Which solvable potential comes closest to the Cornell potential for bottomonium?

In the continuum in three dimensions, H = −0.2∇² + V(r), in GeV and GeV⁻¹, for two quarks of mass 5, with V(r) = −0.6/r + 0.2r. With n radial nodes, bound the levels (n = 0, ℓ = 0), (n = 0, ℓ = 2), (n = 1, ℓ = 1) and (n = 2, ℓ = 0) by pointwise comparison with solvable potentials. Errors, in brackets, are relative to the kinetic energy.

Bounds are rounded outwards (lower ones down, upper ones up). Errors and the gap come from the printed numbers.

Let U be V plus the centrifugal term. If U − W ≥ c everywhere, min–max puts each level above c plus W's level, and U − W ≤ c puts it below. Each c is proved in interval arithmetic, for rounded parameters. Only some of the forms tried are listed. On each side the last is the best, leaving aside any that barely improves on a simpler one. Errors are measured from the middle of the node count's interval.

For n = 0, ℓ = 0, U = −0.6/r + 0.2r, and a validated node count gives −0.26938 < E < −0.26937, with a kinetic energy near 0.603.
- The Coulomb form, W = 0.2[s(s − 1)/r² − b/r], has the level 0.2[−b²/(2n + 2s)²]. With s = 1 and b = 3.35: W = −0.67/r and U − W ≥ 0.2366, tightest at r ≈ 0.59. Adding 0.2[−(3.35/2)²] ≈ −0.5611 gives E ≥ −0.325 (9.2%).
- From below, the search found no gain from moving s away from 1 in the Coulomb form.
- The oscillator form, W = 0.2[s(s − 1)/r² + b²r²], has the level 0.2[b(4n + 2s + 1)]. With s = 1 and b = 1.29: W = 0.33282r² and U − W ≤ −0.7277, tightest at r ≈ 1.1. Adding 0.2[1.29·3] ≈ 0.7740 gives E ≤ 0.047 (52%).
- The trigonometric Rosen–Morse form, W = 0.2[s(s − 1)α²/sin²(αr) − bα cot(αr)], has the level 0.2[−b²/(2n + 2s)² + α²(n + s)²] inside a wall at π/α. With α = 0.89, s = 1.01 and b = 3.08: W = 0.001600042/sin²(0.89r) − 0.54824 cot(0.89r) and U − W ≤ 0.04163, tightest at r ≈ 0.89. Adding 0.2[0.8989² − (3.08/2.02)²] ≈ −0.30337 gives E ≤ −0.2617 (1.3%).
- From above, the search found no gain from moving s away from 1 in the oscillator form.
The gap is 10%. This is how far the two best curves lie from U:
r | 0.17 | 0.39 | 0.76 | 1.3 | 2
probability inside r | 2% | 15% | 50% | 85% | 98%
Coulomb, below | 0.209 | 0.021 | 0.008 | 0.077 | 0.198
trigonometric Rosen–Morse, above | 0.012 | 0.0004 | 0.0002 | 0.004 | 0.060

For n = 0, ℓ = 2, U = −0.6/r + 0.2r + 1.2/r², and a validated node count gives 0.59792 < E < 0.59793, with a kinetic energy near 0.381.
- Coulomb, with s = 3 and b = 8.04: W = 1.2/r² − 1.608/r and U − W ≥ 0.8979, tightest at r ≈ 2.2. Adding 0.2[−(8.04/6)²] ≈ −0.3591 gives E ≥ 0.538 (16%).
- The Pöschl–Teller form, W = 0.2[α²s(s − 1)/sinh²(αr) − α²b(b + 1) sech²(αr)], has the level 0.2[−α²(b − s − 2n)²] if b > s + 2n. With α = 0.26, s = 2.5 and b = 8.97: W = 0.0507/sinh²(0.26r) − 1.209105768 sech²(0.26r) and U − W ≥ 1.1587, tightest at r ≈ 1.5 and 3.2. Adding 0.2[−(0.26·6.47)²] ≈ −0.56596 gives E ≥ 0.5927 (1.4%).
- Oscillator, with s = 3 and b = 0.529: W = 1.2/r² + 0.0559682r² and U − W ≤ −0.089, tightest at r ≈ 2.6. Adding 0.2[0.529·7] ≈ 0.7406 gives E ≤ 0.652 (14%).
- Trigonometric Rosen–Morse, with α = 0.4, s = 3.45 and b = 7.42: W = 0.27048/sin²(0.4r) − 0.5936 cot(0.4r) and U − W ≤ 0.45281, tightest at r ≈ 1.5 and 3.1. Adding 0.2[1.38² − (7.42/6.9)²] ≈ 0.14960 gives E ≤ 0.6025 (1.2%).

For n = 1, ℓ = 1, U = −0.6/r + 0.2r + 0.4/r², and a validated node count gives 0.7085 < E < 0.7086, with a kinetic energy near 0.430.
- Coulomb, with s = 2 and b = 8.05: W = 0.4/r² − 1.61/r and U − W ≥ 0.8988, tightest at r ≈ 2.3. Adding 0.2[−(8.05/6)²] ≈ −0.3600 gives E ≥ 0.538 (40%).
- Pöschl–Teller, with α = 0.31, s = 1.49 and b = 7.73: W = 0.014032522/sinh²(0.31r) − 1.297021338 sech²(0.31r) and U − W ≥ 1.0302, tightest at r ≈ 0.84 and 3.5. Adding 0.2[−(0.31·4.24)²] ≈ −0.3455 gives E ≥ 0.684 (5.7%).
- Oscillator, with s = 2 and b = 0.451: W = 0.4/r² + 0.0406802r² and U − W ≤ 0.036, tightest at r ≈ 3.2. Adding 0.2[0.451·9] ≈ 0.8118 gives E ≤ 0.848 (32%).
- Trigonometric Rosen–Morse, with α = 0.44, s = 2.33 and b = 5.97: W = 0.119989408/sin²(0.44r) − 0.52536 cot(0.44r) and U − W ≤ 0.4575, tightest at r ≈ 0.87 and 3.5. Adding 0.2[1.4652² − (5.97/6.66)²] ≈ 0.2687 gives E ≤ 0.727 (4.3%).

For n = 2, ℓ = 0, U = −0.6/r + 0.2r, and a validated node count gives 0.7961 < E < 0.7962, with a kinetic energy near 0.484.
- Coulomb, with s = 1 and b = 8.01: W = −1.602/r and U − W ≥ 0.8953, tightest at r ≈ 2.2. Adding 0.2[−(8.01/6)²] ≈ −0.3564 gives E ≥ 0.538 (53%).
- Pöschl–Teller, with α = 0.57, s = 0.59 and b = 5.8: W = −0.015718662/sinh²(0.57r) − 2.5628112 sech²(0.57r) and U − W ≥ 0.7071, tightest at r ≈ 0.16 and 3.3. Adding 0.2[−(0.57·1.21)²] ≈ −0.09514 gives E ≥ 0.611 (38%).
- Oscillator, with s = 1 and b = 0.407: W = 0.0331298r² and U − W ≤ 0.1244, tightest at r ≈ 3.7. Adding 0.2[0.407·11] ≈ 0.8954 gives E ≤ 1.020 (46%).
- Trigonometric Rosen–Morse, with α = 0.49, s = 1.19 and b = 4.38: W = 0.010857322/sin²(0.49r) − 0.42924 cot(0.49r) and U − W ≤ 0.4621, tightest at r ≈ 0.35 and 3.9. Adding 0.2[1.5631² − (4.38/6.38)²] ≈ 0.3944 gives E ≤ 0.857 (13%).

By these comparisons, the step from (n = 0, ℓ = 2) up to (n = 1, ℓ = 1) is between 0.081 and 0.135, which proves their order.